Heat-bath dynamics of the antiferromagnetic Ising chain in a field

Each site of an infinite chain has a spin + or −. A configuration's weight has a factor 1/2 for each pair of equal neighbours and 3 for each + spin. At rate 1 each site is redrawn given all the others. Bound the generator's gap Δ in equilibrium.

All bounds are rounded outwards (lower ones down, upper ones up). The percentage width comes from the printed bounds, as does the percentage after “at least”, which is rounded down.

Minus the generator is H = Σhᵢ, with projectors hᵢ = 1 − (conditional average over site i). In each context, with a dot for that site, the odds of +:− are
3:4 in +·+
3:1 in +·− −·+
12:1 in −·−

Path coupling gives Δ ≥ κ if a one-site difference between two copies always heals faster, by κ, than it spreads. It spreads to a neighbour at the difference of that neighbour's two flip rates. The worst contexts, one for each net rate:
context | healing rate | spreading rates at offsets −1,1 | net
−+·+− | 1 | 9/52, 9/52 | 17/26
++·+− | 1 | 9/28, 9/52 | 46/91
++·++ | 1 | 9/28, 9/28 | 5/14
So Δ ≥ 5/14.

H² is H plus anticommutators, and only nearby ones can be negative. They obey {hᵢ,hⱼ} ≥ −c(hᵢ + hⱼ), with c the largest canonical correlation below 1 between the two sites, given the rest. The leading cases, one for each nonzero value:
context | joint weights | c²
+··+ | [[9,12], [12,4]] | 108²/(21·16·21·16) = 81/784
+··− | [[9,3], [12,1]] | 27²/(12·13·21·4) = 81/1456
−··− | [[36,12], [12,1]] | 108²/(48·13·48·13) = 81/2704
So c ≤ 9/28: H² ≥ (1 − 2c)H gives Δ ≥ 5/14.

The transfer matrix on +, − is [[3,2], [6,1]]/2. From 4x² − 8x − 9 = 0 its top eigenvalue is (2 + √13)/2, with left vector (1, 0.4343) and right (1, 1.303). Unrounded, these give P(++) = 0.342, P(+−) = 0.297, P(−+) = 0.297, P(−−) = 0.064.

Upper bounds. A test function Σₓe^(ikx)uₓ gives Δ ≤ f/S, its Dirichlet form over its variance, per site. Below, [w] is 1 where the string w occurs and 0 elsewhere. For u = spin at k = π, f sums probability × rate × |change|² over one direction of each move that contributes: +(−→+)+ 0.2439 × 3/7 × 4; +(−→+)− 0.05296 × 3/4 × 4; −(−→+)+ 0.05296 × 3/4 × 4; −(−→+)− 0.01150 × 12/13 × 4. S is the Fourier sum of the covariances at all distances, and both come from unrounded values. The best few distinct bounds from each length of string, with k the best multiple of π/2 or π/3 for each u:
u | mean | covariance at distance 0, 1, … | k | S | f | Δ ≤
spin | 0.277 | 0.923, −0.264, 0.0757 | π | 1.664 | 0.7783 | 0.468
[++] | 0.342 | 0.225, 0.0661, −0.0189 | 2π/3 | 0.1895 | 0.1840 | 0.971
[+−] | 0.297 | 0.209, −0.0881, 0.0252 | π | 0.4557 | 0.2740 | 0.602
[+−+] | 0.244 | 0.184, −0.0595, 0.0337 | π | 0.3977 | 0.2016 | 0.507
[−+−] | 0.138 | 0.119, −0.0190, 0.0337 | π | 0.2514 | 0.1899 | 0.756
[+−+−] | 0.113 | 0.101, −0.0129, 0.0304, −0.0129 | π | 0.22314 | 0.18698 | 0.838
Optimizing u on 2, 3, 4, 7, 9 sites (2, 4, 8, 64, 256 parameters, 0.4 s) gives Δ ≤ 0.4678, 0.466046, 0.466040, 0.466040, 0.466040 at k = π.

Lower bounds. Let εₘ be the least nonzero level of m consecutive terms with the worst fixed boundary. Terms more than 1 apart commute, so their products are ≥ 0, and ‖h‖ ≤ 1. Squaring the block and adding its translates, as Knabe did, then gives Δ ≥ (mεₘ − 1)/(m − 1). Gosset and Mozgunov's weights j(m + 1 − j) on the terms give (35/32)(ε₅ − 1/7) at m = 5. A semidefinite program also finds a γ for which H² − γH splits into positive m-term pieces and positive distant products, so Δ ≥ γ.
m | largest matrix | εₘ ≥ | that boundary | Knabe | Gosset–Mozgunov | unknowns in the program | γ | seconds
2 | 4 | 19/28 | +…+ | 5/14 | 5/14 | 4 | 0.442 | 0.01
3 | 8 | 0.5944 | +…+ | 0.3916 | 0.408 | 24 | 0.4632 | 0.01
4 | 16 | 0.5513 | +…+ | 0.401 | 0.418 | 112 | 0.465982 | 0.02
5 | 32 | 0.5273 | +…+ | 0.409 | 0.420 | 480 | 0.466027 | 0.1
6 | 64 | 0.5120 | +…+ | 0.4144 | 0.419 | – | not run | <0.01
7 | 128 | 0.5019 | +…+ | 0.418 | 0.418 | – | not run | 0.02
8 | 256 | 0.4947 | +…+ | 0.422 | 0.416 | – | not run | 0.1

So 0.466027 ≤ Δ ≤ 0.466040, a width of 0.0028% of the upper bound. The level ε₈ exceeds Δ by at least 6.1%.